A moment hierarchy for spins 3/2 on a ring of 17

All 17 sites have spin s = 3/2. H = Σ J Sᵢ·Sⱼ over 17 bonds:
J = 1 on the path 1–2–…–17, 1–17
It has 1.7×10¹⁰ states and 34 site symmetries. Enclose its ground-state energy E₀.

Bounds are rounded outwards (lower ones down, upper ones up), and μ is rounded up. Gaps and percentages come from the printed bounds.

Luttinger–Tisza. The matrix J has det(x − J) = (x − 2)(x⁸ + x⁷ − 7x⁶ − 6x⁵ + 15x⁴ + 10x³ − 10x² − 4x + 1)². Its lowest eigenvalue is about −1.9659 (2-fold), so J + μ ⪰ 0 for μ = 1.966. Then H + ½Σ μSᵢ² is a sum of squares, and E₀ ≥ −½Σ μ s(s+1) = −½(17×1.966×3.75) ≥ −62.667. With s² instead, unentangled states have ⟨H⟩ ≥ −37.600.

Or split H into solvable pieces and their symmetry images, and add up the minima. S(A) sums the spins on the sites A:
  0.5 S₁·S(2,17) ≥ −0.5×(3/2)×(3 + 1) = −3 [17 images]
Pairs in several pieces get their full J: 2×0.5 = 1 on 1–2 (and pairs equivalent by symmetry). So E₀ ≥ −17×3 = −51. Luttinger–Tisza's optimum would make 0.5 S₁·S(2,17) ≈ −3.69, below its minimum.

Matrix-product states of spin 1/2 keeping 10, 30, 100 and 300 multiplets (11 s) certify E₀ ≤ −47.614, −47.719, −47.724 and −47.723. From below, minimize ⟨H⟩ over moments that obey ⟨O†O⟩ ≥ 0 for O in a growing span of operators, and two commutator conditions that any ground state meets. Quadratics are Sᵢ·Sⱼ, Sᵢ×Sⱼ and the symmetric traceless tensors SᵢᵃSⱼᵇ (also with i = j). Gaps are relative to the best trial energy, −47.724:
  the identity and the 17 spins, which is Luttinger–Tisza with the best μ (8 moments, <0.1 s): E₀ ≥ −62.665, gap 31%
  + quadratics on the 17 bonds (46 moments, <0.1 s): E₀ ≥ −49.049, gap 2.8%
  + quadratics on 34 pairs within distance 2 (94 moments, 0.1 s): E₀ ≥ −48.873, gap 2.4%
  + quadratics on all 136 pairs (332 moments, 0.6 s): E₀ ≥ −48.397, gap 1.4%
  + ⟨[H, Sᵢ·Sⱼ×Sₖ]⟩ = 0 (332 moments, 0.5 s): E₀ ≥ −48.380, gap 1.4%
  + ⟨[O†, [H, O]]⟩ ≥ 0 (332 moments, 1 s): E₀ ≥ −48.305, gap 1.2%
  + Sᵢ(Sⱼ·Sₖ) and Sᵢ·Sⱼ×Sₖ on connected sites (472 moments, 1 s): E₀ ≥ −48.122, gap 0.83%
So −2.8308 ≤ E₀/17 ≤ −2.8072. Entanglement gains at least −37.6 + 47.724 = 10.124, and the enclosure's width, 0.398, is 3.9% of that.

The quadratics gain 14.268 in reaching −48.397. That bound falls to −49.175 (5% of the gain lost) without Sᵢ·Sⱼ, falls to −56.261 (55% of the gain lost) without Sᵢ×Sⱼ and falls to −48.410 (under 1% of the gain lost) without the tensors.

Uncertified mean ⟨Sᵢ·Sⱼ⟩ in the last relaxation (trial state in brackets):
  distance 1: −2.83 (−2.81) on 17 pairs like 1–2
  distance 2: 1.80 (1.80) on 17 pairs like 1–3
  distance 3: −1.45 (−1.45) on 17 pairs like 1–4
  distance 4: 1.10 (1.10) on 17 pairs like 1–5
  distance 5: −0.84 (−0.84) on 17 pairs like 1–6
  distance 6: 0.58 (0.58) on 17 pairs like 1–7
  distance 7: −0.35 (−0.35) on 17 pairs like 1–8
  distance 8: 0.12 (0.11) on 17 pairs like 1–9
The pieces' gap of 6.9% arises as the trial state's unrounded correlations give 0.5 S₁·S(2,17) ≈ −2.81 against −3.

With ⟨H⟩ at most the trial energy, quadratics and commutators certify that in any ground state ⟨Sᵢ·Sⱼ⟩, averaged over the 17 pairs like 1–3, is in [1.62, 1.91], out of [−3.75, 2.25]. Likewise S(S+1) ≤ 4.9, so the total spin is at most 3/2.